Is there a gap in a four-state chain with the moves 02 ↔ 20, 13 ↔ 31 and 23 ↔ 32?

Each site of an infinite chain has the states |0⟩, |1⟩, |2⟩, |3⟩, and H = Σhᵢ, where hᵢ acts on 2 consecutive sites as P₁ + P₂ + P₃ + P₄, with orthogonal projectors on
P₁: 2|02⟩ − |20⟩
P₂: |13⟩ − 2|31⟩
P₃: |23⟩ − 2|32⟩
P₄: |33⟩
Bound Δ, the infimum of the positive spectrum over all finite defects and domain walls between zero-energy states.

All bounds are rounded outwards (lower ones down, upper ones up). The percentage after “at least” comes from the printed bounds, and is rounded down.

The moves conserve the counts N(1), N(2) and N(3). Up to period 3, the repeating patterns on which no term acts are 0, 1, 2, 01, 03, 12, 001, 003, 011, 112 and 122.

Upper bounds. H maps a finite defect in such patterns only to other shapes and positions of it, and any positive level among these is at least Δ (z is the Bloch phase per step, tried at ±1). A search of hundreds of defects for low levels gave these examples:
- …000 13 000… and …000 31 000… form a closed class, which stays in place. On it 5H = [[1,−2], [−2,4]]. Here there is 1 zero mode, and the next level is 1.
- …000 113 000…, …000 131 000… and …000 311 000… form a closed class, which stays in place. On it 5H = [[1,−2,0], [−2,5,−2], [0,−2,4]]. Here there is 1 zero mode, and the next level is 3/5.
- …000 2 000… only hops, in steps of 1. On it 5H = 5 − 2z − 2z⁻¹. At z = 1 this is 1/5.

On 3 sites, h₁+h₂ splits the strings on which it acts into connected classes:
002 020 200 (and 7 more with this spectrum): [[4,−2,0], [−2,5,−2], [0,−2,1]]/5, eigenvalues 0, 3/5, 7/5
013 031 (and 3 more with this spectrum): [[1,−2], [−2,4]]/5, eigenvalues 0, 1
033 (and 1 more with this spectrum): 1
133 313 331 (and 1 more with this spectrum): [[6,−2,0], [−2,5,−2], [0,−2,9]]/5, eigenvalues 3/5, 7/5, 2
333: 2

Lower bounds. Let εₘ be the least nonzero level of m consecutive terms with open ends. Terms more than 1 apart commute, so their products are ≥ 0, and ‖h‖ ≤ 1. Squaring the block and adding its translates, as Knabe did, then gives Δ ≥ (mεₘ − 1)/(m − 1). A semidefinite program also finds a γ for which H² − γH splits into positive m-term pieces and positive distant products, so Δ ≥ γ.
m | largest matrix | εₘ ≥ | in the class of | Knabe | unknowns in the program | γ | seconds
2 | 3 | 3/5 | 002 | 1/5 | 4 | 0.200000 | 0.07
3 | 6 | 0.4343 | 0002 | 0.151 | – | not run | 0.04
4 | 10 | 0.3527 | 00002 | 0.136 | – | not run | 0.1
5 | 20 | 0.3071 | 000002 | 0.133 | – | not run | 0.3
6 | 35 | 0.2792 | 0000002 | 0.135 | – | not run | 0.9

A short certificate, checked exactly, is M = {h₁,h₂} + ΣᵢΣ_P aᵢ(P) Pᵢ ≥ 0, where h = ΣP:
projector | a₁, a₂ | 1 − Σa
P₁, P₂, P₃ | 2/5, 2/5 | 1/5
P₄ | 1/3, 7/15 | 1/5
The anticommutators have total weight 1 at distance 1, as in H², and farther terms commute and have products ≥ 0. So the translates of M add up to at most H² − (1/5)H, and Δ ≥ 1/5. On each class of connected states on which a term acts, M is
002 020 200 (and 7 more with this spectrum): [[8,−12,4], [−12,18,−6], [4,−6,2]]/25, eigenvalues 0 (×2), 28/25
013 031 (and 3 more with this spectrum): [[2,−4], [−4,8]]/25, eigenvalues 0, 2/5
033: 7/15
133 313 331 (and 1 more with this spectrum): [[71,−48,12], [−48,54,−66], [12,−66,169]]/75, characteristic polynomial 5625x³ − 22050x² + 18155x − 234, eigenvalues 0.0131, 1.15, 2.75
330: 1/3
333: 14/5

The certificate meets the last defect's level, so Δ = 1/5 exactly. The level ε₆ exceeds Δ by at least 39%.